Infinite repulsion and resonating singlets on a graph of seven sites and twelve bonds

N electrons, at most one to a site, have the one-particle Hamiltonian T for each spin. Enclose the lowest eigenvalue E₀ for
  (a) T = (−2c₁†c₂ − c₁†c₃ − 2c₁†c₄ − 8c₁†c₅ − 6c₁†c₆ − 2c₁†c₇ − 2c₂†c₃ − 2c₄†c₅ − 2c₄†c₆ − 6c₅†c₆ − 2c₅†c₇ − c₆†c₇ + h.c.) − 16c₁†c₁ − 6c₂†c₂ − 14c₅†c₅ − 8c₆†c₆; N = 6
  (b) T = (−c₁†c₂ − c₁†c₃ − 2c₁†c₄ − 4c₁†c₅ − 6c₁†c₆ + 2c₁†c₇ − c₂†c₃ − c₄†c₅ − 2c₄†c₆ − 3c₅†c₆ + c₅†c₇ + c₆†c₇ + h.c.) − 16c₁†c₁ + c₂†c₂ + c₄†c₄ − 2c₅†c₅ − 8c₆†c₆; N = 6
  (c) T = (−2c₁†c₂ − 2c₁†c₃ − c₁†c₄ − 2c₁†c₅ − 3c₁†c₆ − c₁†c₇ − c₂†c₃ − c₄†c₅ − c₄†c₆ − 3c₅†c₆ − c₅†c₇ − 2c₆†c₇ + h.c.) − 10c₁†c₁ + c₂†c₂ + c₃†c₃ + c₄†c₄ − c₅†c₅ − 9c₆†c₆; N = 6

Bounds are rounded outwards (lower ones down, upper ones up). Percentages come from the rounded numbers as printed.

(a) Let P remove double occupancy, so that the Hamiltonian is H = PTP, summed over spins. For b = Σ vᵢcᵢ, the positive operator bPb†, summed over spins, acts as 2Σ vᵢ²(1 − nᵢ) minus the cross terms of b†b (Brandt and Giesekus). With b = c₁ + 2c₂ + c₃, 2c₁ + c₄ + 2c₅ + 2c₆, 2c₁ + 2c₅ + c₆ + c₇, the vᵢ² add to (9, 4, 1, 1, 8, 5, 1), and
  H = Σ bPb† − 58 + 2n₁ + 2n₂ + 2n₃ + 2n₄ + 2n₅ + 2n₆ + 2n₇.
Filling the six sites with the smallest coefficients gives E₀ ≥ −58 + 12 = −46.

Apply every b† of both spins to the vacuum, and then P. Each Pb† annihilates the result, since Pb†P = Pb† and b†² = 0. Up to a common factor, each b†↑b†↓ places one singlet (i,j) = (c†ᵢ↑c†ⱼ↓ + c†ⱼ↑c†ᵢ↓)/√2 with amplitude vᵢvⱼ. Two coverings of the same sites form loops together, and overlap by (−½)^(N/2 − loops). Each row collects the coverings with the same empty sites:
empty sites | state | squared norm
1 | 4(2,3)(4,5)(6,7) + 8(2,3)(4,6)(5,7) | 16 + 64 − 32 = 48
2 | 2(1,3)(4,5)(6,7) + 4(1,3)(4,6)(5,7) | 4 + 16 − 8 = 12
3 | 4(1,2)(4,5)(6,7) + 8(1,2)(4,6)(5,7) | 16 + 64 − 32 = 48
4 | 8(1,5)(2,3)(6,7) + 16(1,6)(2,3)(5,7) + 16(1,7)(2,3)(5,6) | 64 + 256 + 256 − 128 − 128 − 256 = 64
5 | 4(1,4)(2,3)(6,7) + 8(1,7)(2,3)(4,6) | 16 + 64 − 32 = 48
6 | 8(1,4)(2,3)(5,7) + 8(1,7)(2,3)(4,5) | 64 + 64 − 64 = 64
7 | 8(1,4)(2,3)(5,6) + 8(1,6)(2,3)(4,5) + 16(1,5)(2,3)(4,6) | 64 + 64 + 256 − 64 − 128 − 128 = 64
This state is not zero, the squares vanish on it, and it leaves only the costliest sites empty. The bounds meet, so E₀ = −46.

(b) With b = c₁ + c₂ + c₃, 2c₁ + c₄ + c₅ + 2c₆, 2c₁ + c₅ + c₆ − c₇, the vᵢ² add to (9, 1, 1, 1, 2, 5, 1), and
  H = Σ bPb† − 40 + 2n₁ + 3n₂ + 2n₃ + 3n₄ + 2n₅ + 2n₆ + 2n₇.
Filling the six sites with the smallest coefficients gives E₀ ≥ −40 + 13 = −27.

The projected product has the parts
empty sites | state | squared norm
1 | −(2,3)(4,5)(6,7) − 2(2,3)(4,6)(5,7) | 1 + 4 − 2 = 3
2 | −(1,3)(4,5)(6,7) − 2(1,3)(4,6)(5,7) | 1 + 4 − 2 = 3
3 | −(1,2)(4,5)(6,7) − 2(1,2)(4,6)(5,7) | 1 + 4 − 2 = 3
4 | −2(1,5)(2,3)(6,7) − 4(1,6)(2,3)(5,7) − 4(1,7)(2,3)(5,6) | 4 + 16 + 16 − 8 − 8 − 16 = 4
5 | −2(1,4)(2,3)(6,7) − 4(1,7)(2,3)(4,6) | 4 + 16 − 8 = 12
6 | −2(1,4)(2,3)(5,7) − 2(1,7)(2,3)(4,5) | 4 + 4 − 4 = 4
7 | 2(1,4)(2,3)(5,6) + 2(1,6)(2,3)(4,5) + 4(1,5)(2,3)(4,6) | 4 + 4 + 16 − 4 − 8 − 8 = 4
The squares vanish on this state. Its energy is the rest of H with every nᵢ = 1, less the empty sites' coefficients averaged by these norms: ⟨H⟩ = −24 − (26·2 + 7·3)/33 = −865/33 ≤ −26.2121.

Hence −27 ≤ E₀ ≤ −26.2121, a gap of 65% of the trial energy's depth below the best single configuration (at −25). Numerically (uncertified) E₀ ≈ −26.3845, so the lower bound has 78% of the slack.

(c) With b = 2c₁ + c₂ + c₃, c₁ + c₄ + c₅ + c₆, c₁ + c₅ + 2c₆ + c₇, the vᵢ² add to (6, 1, 1, 1, 2, 5, 1), and
  H = Σ bPb† − 34 + 2n₁ + 3n₂ + 3n₃ + 3n₄ + 3n₅ + n₆ + 2n₇.
Filling the six sites with the smallest coefficients gives E₀ ≥ −34 + 14 = −20.

The projected product has the parts
empty sites | state | squared norm
1 | 2(2,3)(4,5)(6,7) + (2,3)(4,6)(5,7) | 4 + 1 − 2 = 3
2 | 4(1,3)(4,5)(6,7) + 2(1,3)(4,6)(5,7) | 16 + 4 − 8 = 12
3 | 4(1,2)(4,5)(6,7) + 2(1,2)(4,6)(5,7) | 16 + 4 − 8 = 12
4 | 2(1,5)(2,3)(6,7) + (1,6)(2,3)(5,7) + (1,7)(2,3)(5,6) | 4 + 1 + 1 − 2 − 2 − 1 = 1
5 | 2(1,4)(2,3)(6,7) + (1,7)(2,3)(4,6) | 4 + 1 − 2 = 3
6 | (1,4)(2,3)(5,7) + (1,7)(2,3)(4,5) | 1 + 1 − 1 = 1
7 | 2(1,4)(2,3)(5,6) + 2(1,6)(2,3)(4,5) + (1,5)(2,3)(4,6) | 4 + 4 + 1 − 4 − 2 − 2 = 1
So ⟨H⟩ = −17 − (4·2 + 28·3 + 1)/33 = −218/11 ≤ −19.8181.

Hence −20 ≤ E₀ ≤ −19.8181, a gap of 10% of the trial energy's depth below the best single configuration (at −18). Numerically E₀ ≈ −19.8628, so the lower bound has 75% of the slack.